Raising a lower bound with batches of operators: 6 electrons in 5 orbitals of methanethiol with its H3–C–S–H6 dihedral at 90°

Methanethiol (CH₄S, SMILES CS), turned about its C–S bond so that the dihedral H3–C–S–H6 is 90° (from 61°). Bond lengths in Å: C–S 1.82; C–H5 1.09. We keep 6 electrons in 5 localized RHF/6-31G* orbitals, and freeze the other 20. Filled in the mean field: 1 = σ(C–S), 2 = σ(C–H5), 3 = p(S). Empty: 4 = σ*(C–S), 5 = σ*(C–H5).

Let a_p and b_p remove an up and a down electron from orbital p, and E_pq = a_p†a_q + b_p†b_q. Then H = Σ h_pq E_pq + ½ Σ (pq|rs) (E_pq E_rs − δ_qr E_ps) is defined by these rounded integrals, with h_pq = h_qp and (pq|rs) = (qp|rs) = (rs|pq). Any others are set to zero. That can drop small repulsion integrals, apart from their mean field, which we add to h. With that and the rounding, this H is only a model of the active space. Energies are in millihartree.
h11 = −2797, h22 = −2591, h33 = −2036, h44 = −2045, h55 = −1696, h12 = −145, h13 = 16, h14 = −96, h15 = −45, h23 = 30, h24 = −82, h25 = −198, h35 = 10, h45 = −45
(11|11) = 613, (11|22) = 382, (11|33) = 386, (11|44) = 521, (11|55) = 382, (22|22) = 696, (22|33) = 228, (22|44) = 389, (22|55) = 637, (33|33) = 464, (33|44) = 365, (33|55) = 225, (44|44) = 498, (44|55) = 390, (55|55) = 635
(12|12) = 15, (13|13) = 24, (14|14) = 126, (15|15) = 15, (24|24) = 20, (25|25) = 155, (34|34) = 18, (45|45) = 20
(11|12) = 20, (11|14) = 30, (11|15) = 6, (11|23) = −7, (11|24) = 27, (11|25) = 81, (11|35) = −3, (11|45) = 6, (22|12) = 17, (22|13) = −8, (22|14) = 106, (22|15) = 24, (22|23) = 6, (22|24) = 6, (22|35) = −11, (22|45) = 9, (33|12) = 5, (33|14) = −74, (33|23) = −3, (33|24) = 16, (33|25) = 24, (33|35) = 8, (33|45) = 4, (44|12) = 14, (44|14) = 45, (44|15) = 3, (44|23) = −4, (44|24) = 18, (44|25) = 88, (55|12) = 11, (55|13) = −5, (55|14) = 110, (55|15) = 17, (55|23) = 5, (55|25) = −16, (55|35) = −11, (55|45) = 2
(12|13) = −4, (12|14) = 8, (12|15) = 13, (12|24) = 15, (12|25) = 8, (12|45) = 14, (13|15) = −4, (13|24) = −2, (13|25) = 2, (13|34) = −18, (13|45) = −3, (14|15) = 3, (14|25) = 43, (14|35) = −6, (14|45) = −3, (15|24) = 13, (15|25) = −5, (15|45) = 16, (23|25) = −4, (24|25) = 6, (24|45) = 17, (25|35) = 3, (25|45) = −6

E₀ is the lowest energy of this finite-basis H for 6 electrons with total spin 0. ⟨H⟩ is linear in the moments γ_pq = ⟨E_pq⟩ and Γ(pq|rs) = ⟨E_pq E_rs⟩ − δ_qr γ_ps, the spin-free one- and two-electron reduced density matrices (RDMs). As H is real, we can take the state to be real, with γ_pq = γ_qp and Γ(pq|rs) = Γ(rs|pq) = Γ(qp|sr). Minimizing ⟨H⟩ over all values of the moments that meet a chosen set of necessary conditions is a semidefinite program, and gives a lower bound (the variational 2-RDM method, or bootstrap).

Our operators are the excitations E_pq, the triplet excitations M_pq = √6 b_p†a_q, the singlet pairs S_pq = b_q a_p + b_p a_q, the triplet pairs T_pq = √6 a_q a_p, the hole pairs S† and T†, and c_p = √2 a_p and c†. The square roots only clear fractions. Averaging a state over all directions of its spin leaves γ and Γ unchanged, so we always do so, for trial states too. Then γ and Γ determine the averages of our operators' products, through ⟨a_p†a_q⟩ = γ_pq/2, ⟨a_p†b_r†b_s a_q⟩ = [2Γ(pq|rs) + Γ(ps|rq)]/6 and ⟨a_p†a_r†a_s a_q⟩ = [Γ(pq|rs) − Γ(ps|rq)]/6, and the same with a and b exchanged.

The N-representability conditions that we impose are:
- Sum rules, two for the number of electrons and one for the total spin: Σ γ_pp = 6, Σ_r Γ(pq|rr) = 5γ_pq and Σ_r Γ(pr|rq) = −γ_pq.
- The square O†O has ⟨O†O⟩ ≥ 0 for every real combination O of the operators in a chosen basis, so that their moment matrix ⟨A†B⟩ is positive semidefinite. It has a block for each type of operator, and the constant 1 counts as type E. Complete blocks give the P (S, T), Q (S†, T†) and G (E, M) conditions.

For a cubic operator O, the three-body terms cancel in the anticommutator {O†, O} = O†O + OO†, which we take as its square. So ⟨{O†, O}⟩ ≥ 0 is one more condition on the same moments (Erdahl). Cubic operators in the basis get blocks of their own, with entries ⟨{A†, B}⟩. The blocks Ec and Ma hold the products E_pq c_r (spin 1/2) and M_pq a_r (spin 3/2), and if complete they give the T2 condition. Sc and Ta hold S_pq c_r (spin 1/2) and T_pq a_r (spin 3/2), and give T1. Not all are independent, as S_pq c_r + S_qr c_p + S_rp c_q = 0.

This H is small enough to diagonalize, so we do that first. To make a trial state, we take the main kets of the exact lowest state, and optimize and round their amplitudes. This trial state, which we don't normalize, gives an upper bound. In its kets, pq creates the singlet pair a_p†b_q† + a_q†b_p†, and pp creates a_p†b_p†.
ψ = 1000|11 22 33⟩ − 92|22 33 44⟩ − 89|11 33 55⟩ − 17|11 22 44⟩ + 12|12 33 45⟩ − 11|11 33 44⟩ − 11|14 25 33⟩ + 9|33 44 55⟩ − 7|12 33 55⟩ − 6|12 33 44⟩ − 6|22 33 55⟩ − 4|11 24 33⟩ + 3|11 23 55⟩ − 3|11 33 45⟩ + 3|14 22 35⟩ + 2|14 22 33⟩ − 2|15 22 33⟩ + |11 25 44⟩ + |11 44 55⟩ − |22 33 45⟩ + |24 33 55⟩
Its energy is U ≈ −9198.218, and its correlation energy, counted from its first ket, is 29. The orbitals hold 1.98, 1.98, 2.00, 0.02 and 0.02 electrons. By the gap we mean U minus the lower bound, and by a gain or loss a rise or fall of the lower bound. We also use E₀ to judge our progress and decide when to stop.

We start with every linear and quadratic operator in the basis. The bound is then −9199.122.

For a large molecule, one solve for each operator is too slow, so here we add batches of up to 6. A candidate is an operator or small group that would give its block a negative eigenvalue at the minimizer, and its square is that of the lowest eigenvector. In each round we shortlist up to 80 candidates, by cheap estimates that use ψ. Choices are made before rounding, and ties or very near ties are broken arbitrarily. Gains, losses and computed bounds follow from the rounded gaps, so a very small gain or loss shows as zero. Moments, matrix entries, weights and other diagnostics are each rounded from unrounded values, so they can disagree in the last digits, or show as zero when small. Numbers are computed in floating point unless they are called proved. Proved bounds are rounded outwards, and the windows between them come from the printed numbers, as do percentages. By the minimizer we mean the optimal moments, taken near their analytic centre if they aren't unique.

If a square averages to −v at the minimizer, forcing it up to zero should raise the bound by about kv²/2, where k is its stiffness. A new operator often gains more than that, since it allows other squares too. One extra solve gives the stiffness of every square: 1/k = gᵀ(∇²Φ)⁻¹g, where g is the gradient of that average with respect to the independent moments, and Φ = −μ Σ log det is the interior-point solver's barrier, summed over the blocks and scalar inequalities, at the central path's point with μ = gap/200.

Candidates can overlap, if they push the minimizer the same way. With C_ij = g_iᵀ(∇²Φ)⁻¹g_j, the overlap of two is C_ij/√(C_ii C_jj), and a batch's joint estimate is the maximum of w·v − wᵀCw/2 over weights w ≥ 0. We fill batches in several ways: by violation per operator, by estimate per operator, by whatever adds most to the joint estimate per operator, and by estimate within each of the two most promising blocks, if that gives a full batch that is new. To offset the factors √6, we divide the violations in blocks Ma and Ta by 1.5 before comparing them. We then solve again for each batch and keep the best. The gains of single candidates and pairs are shown only for comparison, and the pairs are mostly those with the lowest and highest overlaps.

The dual solution is a certificate: it writes ⟨H⟩ as the bound plus nonnegative terms, such as weighted squares. A term's slack is its value in ψ, so the slacks add up to the gap and show where the bound, or ψ, falls short. In a tight certificate, an operator's square can therefore have a large weight only if the operator nearly annihilates ψ. A certificate's split into squares isn't unique, so squares that we quote in different places can come from different splits.

Round 1. The gap is 0.904.
Terms with most slack, taking at most one from each block: the square of E22 + 0.99 E55 − 0.41 E21 − 1.7 + … with weight 189 has 0.35; the square of M22 + 0.73 M55 + 0.52 M25 − 0.35 M44 + … with weight 36 has 0.16.
The off-diagonal moments that lower the minimizer's energy most, relative to ψ, are Γ(25|25) = −0.182 (−0.176 in ψ; coefficient 155 in ⟨H⟩, counting every term with this moment), Γ(14|14) = −0.188 (−0.182 in ψ; coefficient 126 in ⟨H⟩), Γ(11|24) = −0.020 (−0.016 in ψ; coefficient 54 in ⟨H⟩) and Γ(15|24) = −0.010 (−0.002 in ψ; coefficient 26 in ⟨H⟩).
The candidates in any of the batches:
add | lowest eigenvector of the enlarged matrix | eigenvalue −v | eigenvector's square in ψ | k | kv²/2 | gain
E15c2 | E15c2 | −0.00082 | 0.0010 | 26000 | 0.009 | 0.005
M11a4, M12a5, M21a5 | 0.7 M11a4 − 0.7 M12a5 − 0.2 M21a5 | −0.0035 | 0.00046 | 97000 | 0.59 | 0.436
M41a4, M42a5, M52a4 | 0.9 M41a4 − 0.4 M42a5 − 0.2 M52a4 | −0.0037 | 0.00034 | 89000 | 0.61 | 0.446
S11c4, S12c5, S15c2, S22c4 | 0.7 S12c5 − 0.5 S15c2 − 0.5 S11c4 + 0.2 S22c4 | −0.0041 | 0.0015 | 36000 | 0.30 | 0.265
S24c5 | S24c5 | −0.0011 | 0.00019 | 43000 | 0.026 | 0.014
S25c4, S55c1 | S25c4 − 0.2 S55c1 | −0.0011 | 0.00019 | 170000 | 0.10 | 0.098
S44c2, S45c1 | S45c1 + 0.2 S44c2 | −0.0027 | 0.00045 | 11000 | 0.040 | 0.045
S45c2, S55c1 | S45c2 + 0.2 S55c1 | −0.0036 | 0.00035 | 13000 | 0.084 | 0.137
Some pairs of them:
one | other | overlap | gain from both
E15c2 | M41a4, M42a5, M52a4 | 0.24 | 0.446
M41a4, M42a5, M52a4 | S45c2, S55c1 | 0.65 | 0.476
S11c4, S12c5, S15c2, S22c4 | S24c5 | −0.10 | 0.298
S44c2, S45c1 | S45c2, S55c1 | 0.89 | 0.138
The batches:
filled by | candidates | sum of estimates | joint estimate | gain
most violated | S45c2, S55c1; S44c2, S45c1; S24c5; E15c2 | 0.159 | 0.12 | 0.227
highest estimates | M41a4, M42a5, M52a4; M11a4, M12a5, M21a5 | 1.20 | 0.91 | 0.496
best joint estimate | M41a4, M42a5, M52a4; M11a4, M12a5, M21a5 | 1.20 | 0.91 | 0.496
block Sc only | S11c4, S12c5, S15c2, S22c4; S25c4, S55c1 | 0.40 | 0.43 | 0.352
We keep M11a4, M12a5, M21a5, M41a4, M42a5 and M52a4. Since M52a4 takes an electron from the nearly empty σ*(C–S), and its adjoint takes an electron from the nearly empty σ*(C–H5), both nearly annihilate ψ, and its square averages to only 0.10 there. The new certificate has M52a4 in the square of M41a4 − 0.62 M11a4 + 0.56 M12a5 − 0.21 M52a4 + …, with weight 63, and its cross terms with M52a4 supply 27 of the coefficient 86 of Γ(14|52) in ⟨H⟩.

Round 2. The gap is 0.408.
The candidates in any of the batches:
add | eigenvector | −v | in ψ | k | kv²/2 | gain
M12a4 | 0.9 M41a4 − 0.5 M42a5 − 0.2 M52a4 − 0.09 M12a4 + … | −0.00070 | 0.00050 | 96000 | 0.024 | 0.043
M14a5 | 0.7 M12a5 − 0.6 M11a4 − 0.3 M42a5 − 0.014 M14a5 + … | −0.0011 | 0.00060 | 67000 | 0.041 | 0.073
M21a2 | 0.6 M21a2 + 0.5 M42a5 + 0.5 M41a4 + 0.3 M11a4 + … | −0.0013 | 0.00048 | 21000 | 0.018 | 0.017
M22a4 | 0.8 M22a4 − 0.4 M12a5 + 0.3 M41a4 − 0.2 M42a5 + … | −0.0020 | 0.00075 | 13000 | 0.026 | 0.023
M41a2 | 0.8 M41a4 + 0.4 M11a4 − 0.4 M42a5 + 0.015 M41a2 + … | −0.0013 | 0.00055 | 65000 | 0.055 | 0.083
M41a5 | 0.7 M12a5 − 0.6 M11a4 + 0.2 M21a5 − 0.08 M41a5 + … | −0.00066 | 0.00051 | 100000 | 0.022 | 0.047
M42a3 | 0.6 M11a4 − 0.6 M12a5 − 0.4 M41a4 − 0.003 M42a3 + … | −0.000042 | 0.00030 | 3700000 | 0.003 | 0.005
M51a5 | 0.8 M51a5 − 0.4 M42a5 − 0.3 M41a4 − 0.2 M11a4 + … | −0.0023 | 0.00081 | 11000 | 0.029 | 0.026
M54a5 | 0.7 M54a5 − 0.5 M12a5 + 0.4 M41a4 − 0.3 M42a5 + … | −0.0014 | 0.00023 | 19000 | 0.019 | 0.015
S22c5, S44c5 | S22c5 + 0.014 S44c5 | −0.00038 | 0.00058 | 45000 | 0.003 | 0.004
Some pairs of them:
one | other | overlap | gain from both
M12a4 | M41a5 | 0.93 | 0.058
M14a5 | M22a4 | 0.06 | 0.100
M14a5 | M41a2 | 0.92 | 0.100
M14a5 | M54a5 | −0.26 | 0.102
The batches:
filled by | candidates | sum of estimates | joint estimate | gain
most violated | M51a5; M22a4; M54a5; M21a2; M41a2; M14a5 | 0.188 | 0.10 | 0.147
highest estimates | M41a2; M14a5; M51a5; M22a4; M12a4; M41a5 | 0.197 | 0.076 | 0.174
best joint estimate | M41a2; M54a5; M42a3; S22c5, S44c5; M21a2 | 0.098 | 0.11 | 0.125
We keep M12a4, M14a5, M22a4, M41a2, M41a5 and M51a5.

Round 3. The gap is 0.234.
Terms with most slack: the square of E25 + 0.3 E14 − 0.18 E55 − 0.18 E22 + … with weight 342 has 0.05; the square of T14† + 0.62 T25† + 0.11 T24† + 0.08 T15† + … with weight 109 has 0.027; the square of M12a5 − 0.33 M42a5 − 0.32 M11a4 + 0.18 M41a4 + … with weight 112 has 0.018.
The candidates in any of the batches:
add | eigenvector | −v | in ψ | k | kv²/2 | gain
M11a2 | 0.7 M11a2 − 0.5 M11a4 − 0.4 M12a5 + 0.3 M22a4 + … | −0.00047 | 0.00010 | 15000 | 0.002 | 0.004
M11a5 | 0.7 M12a5 + 0.5 M11a5 − 0.4 M42a5 + 0.2 M12a4 + … | −0.00063 | 0.00018 | 48000 | 0.010 | 0.024
M21a4 | 0.8 M21a4 − 0.4 M41a4 + 0.3 M11a4 + 0.2 M51a5 + … | −0.00078 | 0.00015 | 23000 | 0.007 | 0.014
M22a5 | 0.7 M12a5 − 0.5 M22a5 − 0.5 M42a5 + 0.1 M12a4 + … | −0.00044 | 0.00018 | 55000 | 0.005 | 0.010
M24a5 | M42a5 − 0.07 M41a5 − 0.05 M41a4 − 0.012 M24a5 + … | −0.00041 | 0.00024 | 190000 | 0.016 | 0.025
M32a4 | 0.9 M22a4 + 0.3 M21a5 − 0.2 M42a5 + 0.05 M32a4 + … | −0.00014 | 0.000063 | 640000 | 0.006 | 0.007
M33a4 | 0.8 M11a4 + 0.5 M22a4 + 0.4 M33a4 − 0.08 M42a5 + … | −0.00010 | 0.000026 | 1600000 | 0.008 | 0.015
M42a3 | 0.9 M12a5 − 0.3 M22a4 − 0.2 M42a5 + 0.006 M42a3 + … | −0.00019 | 0.00015 | 760000 | 0.014 | 0.019
M42a4 | 0.7 M42a4 − 0.5 M11a4 + 0.4 M42a5 − 0.2 M12a5 + … | −0.00054 | 0.00012 | 29000 | 0.004 | 0.008
M51a2 | M12a5 − 0.1 M22a4 + 0.1 M21a5 − 0.011 M51a2 + … | −0.00034 | 0.00018 | 240000 | 0.014 | 0.026
M52a5 | 0.7 M52a5 − 0.6 M42a5 + 0.3 M22a4 + 0.2 M11a4 + … | −0.00047 | 0.00013 | 35000 | 0.004 | 0.007
M54a5 | 0.8 M54a5 + 0.5 M11a4 + 0.3 M22a4 + 0.08 M21a5 + … | −0.00032 | 0.00011 | 140000 | 0.007 | 0.015
S12c5, S13c4, S14c5, S15c4 | S15c4 − 0.2 S13c4 − 0.1 S12c5 − 0.1 S14c5 | −0.00032 | 0.00031 | 13000 | 0.001 | 0.001
S22c5, S44c5 | S22c5 + 0.013 S44c5 | −0.00041 | 0.00056 | 58000 | 0.005 | 0.004
Some pairs of them:
one | other | overlap | gain from both
M11a2 | M42a3 | −0.08 | 0.026
M24a5 | M51a2 | 0.81 | 0.035
M33a4 | M54a5 | 0.99 | 0.015
M33a4 | S12c5, S13c4, S14c5, S15c4 | 0.33 | 0.015
The batches:
filled by | candidates | sum of estimates | joint estimate | gain
most violated | M21a4; M11a5; M42a4; M11a2; M52a5; M22a5 | 0.032 | 0.015 | 0.039
highest estimates | M24a5; M42a3; M51a2; M11a5; M33a4; M54a5 | 0.069 | 0.040 | 0.078
best joint estimate | M24a5; M42a3; M11a5; M52a5; M32a4; M33a4 | 0.058 | 0.043 | 0.077
block Sc only | S22c5, S44c5; S12c5, S13c4, S14c5, S15c4 | 0.006 | 0.005 | 0.006
We keep M11a5, M24a5, M33a4, M42a3, M51a2 and M54a5.

Round 4. The gap is 0.156.
Slack in each block or other part of the certificate, leaving out any that rounds to zero: E 0.098, M 0.015, S 0.003, S† 0.009, T† 0.015, Ma 0.016.
Terms with most slack: the square of E25 + 0.48 E14 + 0.13 E44 − 0.13 E22 + … with weight 341 has 0.052; the square of M25 + 0.22 M14 − 0.12 M44 − 0.09 M52 + … with weight 101 has 0.014.
The candidates in any of the batches:
add | eigenvector | −v | in ψ | k | kv²/2 | gain
M11a2 | 0.7 M11a2 − 0.5 M12a5 − 0.3 M22a4 − 0.2 M21a5 + … | −0.00042 | 0.00010 | 33000 | 0.003 | 0.003
M13a5 | 0.6 M54a5 − 0.5 M11a5 + 0.4 M13a5 + 0.3 M33a4 + … | −0.00033 | 0.00026 | 48000 | 0.003 | 0.007
M21a4 | 0.6 M21a4 − 0.6 M41a4 + 0.3 M51a5 + 0.3 M22a4 + … | −0.00042 | 0.00011 | 16000 | 0.001 | 0.003
M22a5 | 0.7 M22a5 + 0.7 M42a5 + 0.2 M12a5 − 0.1 M12a4 + … | −0.00048 | 0.000092 | 15000 | 0.002 | 0.002
M23a4 | 0.8 M54a5 + 0.4 M22a4 + 0.4 M11a4 + 0.2 M23a4 + … | −0.00011 | 0.00010 | 510000 | 0.003 | 0.003
M31a5 | 0.7 M54a5 + 0.4 M22a4 − 0.4 M12a5 − 0.05 M31a5 + … | −0.00012 | 0.00011 | 400000 | 0.003 | 0.004
M32a4 | 0.7 M22a4 + 0.6 M54a5 + 0.3 M21a5 + 0.05 M32a4 + … | −0.00010 | 0.000066 | 730000 | 0.004 | 0.004
M41a3 | 0.9 M11a5 + 0.2 M12a4 + 0.1 M41a4 + 0.003 M41a3 + … | −0.000067 | 0.000089 | 1100000 | 0.002 | 0.002
M42a4 | 0.7 M42a4 − 0.5 M54a5 − 0.5 M22a4 + 0.2 M41a5 + … | −0.00078 | 0.00014 | 9600 | 0.003 | 0.004
M44a5 | 0.7 M44a5 − 0.7 M42a5 − 0.08 M12a4 + 0.08 M12a5 + … | −0.00054 | 0.00013 | 13000 | 0.002 | 0.002
M51a3 | 0.8 M54a5 − 0.4 M11a5 + 0.3 M22a4 − 0.006 M51a3 + … | −0.00016 | 0.00014 | 320000 | 0.004 | 0.005
M52a5 | 0.7 M52a5 + 0.4 M54a5 − 0.4 M12a5 + 0.3 M22a4 + … | −0.00065 | 0.00011 | 13000 | 0.003 | 0.004
Some pairs of them:
one | other | overlap | gain from both
M13a5 | M23a4 | 0.17 | 0.010
M13a5 | M32a4 | −0.13 | 0.012
M22a5 | M44a5 | 0.94 | 0.004
M42a4 | M52a5 | 0.90 | 0.007
The batches:
filled by | candidates | sum of estimates | joint estimate | gain
most violated | M42a4; M52a5; M44a5; M22a5; M21a4; M11a2 | 0.014 | 0.006 | 0.023
highest estimates | M51a3; M32a4; M23a4; M31a5; M11a2; M42a4 | 0.020 | 0.013 | 0.026
best joint estimate | M51a3; M32a4; M41a3; M11a2; M13a5; M44a5 | 0.018 | 0.016 | 0.029
We keep M11a2, M13a5, M32a4, M41a3, M44a5 and M51a3.

Round 5. The gap is 0.127.
The candidates in any of the batches:
add | eigenvector | −v | in ψ | k | kv²/2 | gain
M12a3 | 0.6 M42a5 + 0.6 M12a5 + 0.3 M33a4 − 0.05 M12a3 + … | −0.000085 | 0.00010 | 370000 | 0.001 | 0.003
M21a2 | 0.5 M21a2 + 0.5 M54a5 + 0.4 M11a4 + 0.4 M11a2 + … | −0.000054 | 0.000075 | 460000 | 0.001 | 0.002
M21a4 | 0.6 M22a4 + 0.5 M21a4 + 0.4 M54a5 + 0.3 M11a2 + … | −0.000074 | 0.000052 | 150000 | <0.001 | 0.001
M31a4 | 0.8 M11a2 + 0.5 M31a4 + 0.3 M11a5 − 0.2 M44a5 + … | −0.00040 | 0.00032 | 8900 | 0.001 | 0.003
M31a5 | 0.6 M13a5 + 0.4 M12a5 − 0.3 M11a4 + 0.2 M31a5 + … | −0.00017 | 0.00033 | 75000 | 0.001 | 0.002
M32a5 | 0.6 M11a2 − 0.5 M44a5 + 0.5 M11a5 − 0.3 M32a5 + … | −0.00023 | 0.00016 | 43000 | 0.001 | 0.006
M42a4 | 0.7 M44a5 + 0.7 M42a4 + 0.2 M41a5 − 0.1 M22a4 + … | −0.00041 | 0.000095 | 100000 | 0.008 | 0.015
M51a4 | 0.6 M44a5 − 0.6 M11a5 + 0.3 M51a4 − 0.2 M12a4 + … | −0.00020 | 0.00034 | 100000 | 0.002 | 0.004
M52a5 | 0.8 M44a5 − 0.6 M52a5 − 0.1 M12a4 − 0.09 M22a4 + … | −0.00035 | 0.00010 | 150000 | 0.009 | 0.012
M53a4 | 0.7 M54a5 + 0.4 M11a4 − 0.3 M51a5 + 0.04 M53a4 + … | −0.000061 | 0.000090 | 760000 | 0.001 | 0.003
Some pairs of them:
one | other | overlap | gain from both
M12a3 | M31a4 | 0.29 | 0.005
M21a4 | M31a5 | −0.31 | 0.003
M42a4 | M52a5 | 0.94 | 0.016
M51a4 | M52a5 | 0.48 | 0.012
The batches:
filled by | candidates | sum of estimates | joint estimate | gain
most violated | M42a4; M31a4; M52a5; M32a5; M51a4; M31a5 | 0.022 | 0.011 | 0.029
highest estimates | M42a4; M52a5; M51a4; M53a4; M12a3; M32a5 | 0.022 | 0.012 | 0.026
best joint estimate | M42a4; M53a4; M21a2; M32a5; M21a4; M31a5 | 0.012 | 0.014 | 0.033
We keep M21a2, M21a4, M31a5, M32a5, M42a4 and M53a4. Since M31a5 puts an electron into the nearly full p(S), and its adjoint puts an electron into the nearly full σ(C–S), both nearly annihilate ψ, and its square averages to only 0.053 there.

Round 6. The gap is 0.094.
The candidates in any of the batches:
add | eigenvector | −v | in ψ | k | kv²/2 | gain
M13a4 | 0.8 M13a5 + 0.4 M13a4 − 0.2 M44a5 + 0.2 M42a5 + … | −0.00012 | 0.00030 | 130000 | 0.001 | 0.001
M21a3 | 0.6 M21a2 + 0.6 M22a4 + 0.3 M54a5 + 0.05 M21a3 + … | −0.000071 | 0.000050 | 1500000 | 0.004 | 0.007
M22a5 | 0.7 M13a5 − 0.7 M22a5 + 0.1 M31a5 − 0.1 M21a2 + … | −0.00016 | 0.00026 | 110000 | 0.001 | 0.002
M23a4 | 0.5 M13a5 + 0.5 M23a4 − 0.5 M44a5 + 0.3 M11a4 + … | −0.000081 | 0.00024 | 270000 | 0.001 | 0.001
M23a5 | 0.9 M13a5 + 0.2 M42a5 + 0.2 M31a5 + 0.07 M23a5 + … | −0.00016 | 0.00039 | 110000 | 0.001 | 0.002
M31a2 | 0.7 M42a5 − 0.3 M54a5 − 0.3 M11a5 − 0.2 M31a2 + … | −0.000037 | 0.00010 | 990000 | 0.001 | 0.001
M31a4 | 0.6 M31a4 + 0.6 M11a2 + 0.3 M32a5 + 0.3 M21a2 + … | −0.00037 | 0.00020 | 10000 | 0.001 | 0.002
M33a5 | 0.7 M13a5 + 0.6 M33a5 + 0.2 M42a5 + 0.1 M11a5 + … | −0.00013 | 0.00028 | 110000 | 0.001 | 0.002
M34a5 | 0.6 M54a5 − 0.5 M51a5 + 0.5 M22a4 − 0.004 M34a5 + … | −0.000048 | 0.000082 | 1100000 | 0.001 | 0.003
M51a4 | 0.6 M11a4 + 0.5 M54a5 + 0.4 M21a4 − 0.2 M51a4 + … | −0.000044 | 0.00012 | 380000 | <0.001 | 0.001
M52a3 | 0.9 M13a5 + 0.2 M31a5 + 0.2 M42a5 − 0.006 M52a3 + … | −0.00018 | 0.00039 | 99000 | 0.002 | 0.002
Some pairs of them:
one | other | overlap | gain from both
M22a5 | M33a5 | 0.87 | 0.002
M22a5 | M52a3 | 0.61 | 0.003
M23a5 | M52a3 | 1.00 | 0.003
M31a4 | M51a4 | −0.07 | 0.003
The batches:
filled by | candidates | sum of estimates | joint estimate | gain
most violated | M31a4; M52a3; M23a5; M22a5; M33a5; M13a4 | 0.007 | 0.002 | 0.011
highest estimates | M21a3; M52a3; M23a5; M22a5; M34a5; M13a4 | 0.010 | 0.007 | 0.013
best joint estimate | M21a3; M22a5; M34a5; M31a2; M23a4; M51a4 | 0.008 | 0.008 | 0.015
We keep M21a3, M22a5, M23a4, M31a2, M34a5 and M51a4.

Round 7. The gap is 0.079.
Slack by part: E 0.030, M 0.006, S 0.002, S† 0.014, T† 0.003, Ma 0.024.
The candidates in any of the batches:
add | eigenvector | −v | in ψ | k | kv²/2 | gain
M11a3 | 0.6 M22a5 + 0.4 M11a4 − 0.4 M13a5 − 0.08 M11a3 + … | −0.000019 | 0.00011 | 690000 | <0.001 | 0.000
M12a3 | 0.5 M31a2 + 0.5 M11a5 − 0.4 M44a5 − 0.1 M12a3 + … | −0.000069 | 0.00018 | 240000 | 0.001 | 0.001
M12a3, M23a5, M31a4, M52a3 | 0.6 M31a4 + 0.5 M31a2 − 0.4 M23a5 + 0.3 M11a2 + … | −0.00039 | 0.00017 | 55000 | 0.004 | 0.012
M23a5 | 0.5 M11a5 − 0.5 M44a5 − 0.4 M22a5 − 0.04 M23a5 + … | −0.000023 | 0.000062 | 1900000 | 0.001 | 0.000
M31a4 | 0.6 M11a2 + 0.5 M31a4 + 0.4 M32a5 + 0.2 M44a5 + … | −0.00012 | 0.000081 | 57000 | <0.001 | 0.002
M32a3 | 0.5 M11a5 − 0.5 M44a5 − 0.3 M11a2 + 0.2 M32a3 + … | −0.0000084 | 0.000060 | 4000000 | <0.001 | 0.000
M43a5 | 0.9 M42a5 − 0.2 M31a2 + 0.2 M22a5 + 0.04 M43a5 + … | −0.000045 | 0.000052 | 950000 | 0.001 | 0.001
M52a3 | 0.5 M22a5 − 0.5 M11a5 + 0.3 M44a5 − 0.004 M52a3 + … | −0.000016 | 0.000059 | 1700000 | <0.001 | 0.000
Some pairs of them:
one | other | overlap | gain from both
M11a3 | M12a3 | 0.40 | 0.002
M11a3 | M31a4 | 0.16 | 0.002
M23a5 | M31a4 | −0.08 | 0.003
M23a5 | M52a3 | 0.87 | 0.003
The batches:
filled by | candidates | sum of estimates | joint estimate | gain
most violated | M31a4; M12a3; M43a5; M23a5; M11a3; M52a3 | 0.003 | 0.002 | 0.013
highest estimates | M12a3, M23a5, M31a4, M52a3; M43a5; M32a3 | 0.005 | 0.005 | 0.014
best joint estimate | M12a3, M23a5, M31a4, M52a3; M43a5; M32a3 | 0.005 | 0.005 | 0.014
We keep M12a3, M23a5, M31a4, M32a3, M43a5 and M52a3. To see why M23a5 and M52a3 go together, note that M23a5|11 33 55⟩ = M52a3|11 22 33⟩. These kets have amplitudes −89 and 1000 in ψ, so they cancel in M23a5 + 0.089 M52a3. Its square averages to 0.0029 in ψ, against 0.050 for M23a5 alone.

With 42 operators added, the bound is −9198.283 and the gap is 0.065. We stop here, because little is left to gain in this way.

To judge what completing one block would gain, we can add up kv²/2 over the negative eigenvectors that it would have at the last minimizer:
block | lowest eigenvalue | Σ kv²/2 | gain
Ec | −0.00047 | 0.029 | 0.046
Ma | −0.000095 | 0.002 | 0.004
Sc | −0.000089 | 0.003 | 0.006
Ta | 0 | 0 | 0.000
Completing every cubic block would leave a gap of 0.019.

The sum-of-squares certificate for the conditions that we chose, rounded to rational numbers and verified in exact arithmetic, proves E₀ ≥ −9198.284. These are some of its main squares:
weight | operator | slack
303 | M11a4 + 0.67 M33a4 + 0.66 M22a4 − 0.62 M54a5 + … | 0.001
171 | M54a5 − 0.61 M33a4 − 0.35 M22a4 − 0.21 M44a5 + … | 0.005
129 | M22a4 + 0.54 M11a5 + 0.46 M33a4 + 0.38 M21a2 + … | 0.005
92 | M12a5 + 0.37 M21a4 − 0.29 M42a5 − 0.26 M41a4 + … | 0.003
57 | M22a5 + 0.52 M11a2 − 0.41 M42a4 − 0.39 M41a4 + … | 0.002
29 | M44a5 − 0.76 M11a5 + 0.48 M32a5 − 0.44 M31a2 + … | 0.004

With the trial state, we have proved −9198.284 ≤ E₀ ≤ −9198.218, a window of 0.066, or 0.23% of ψ's correlation energy. Our earlier diagonalization gave E₀ ≈ −9198.236, so the lower bound is off by 0.048 and the upper by 0.018.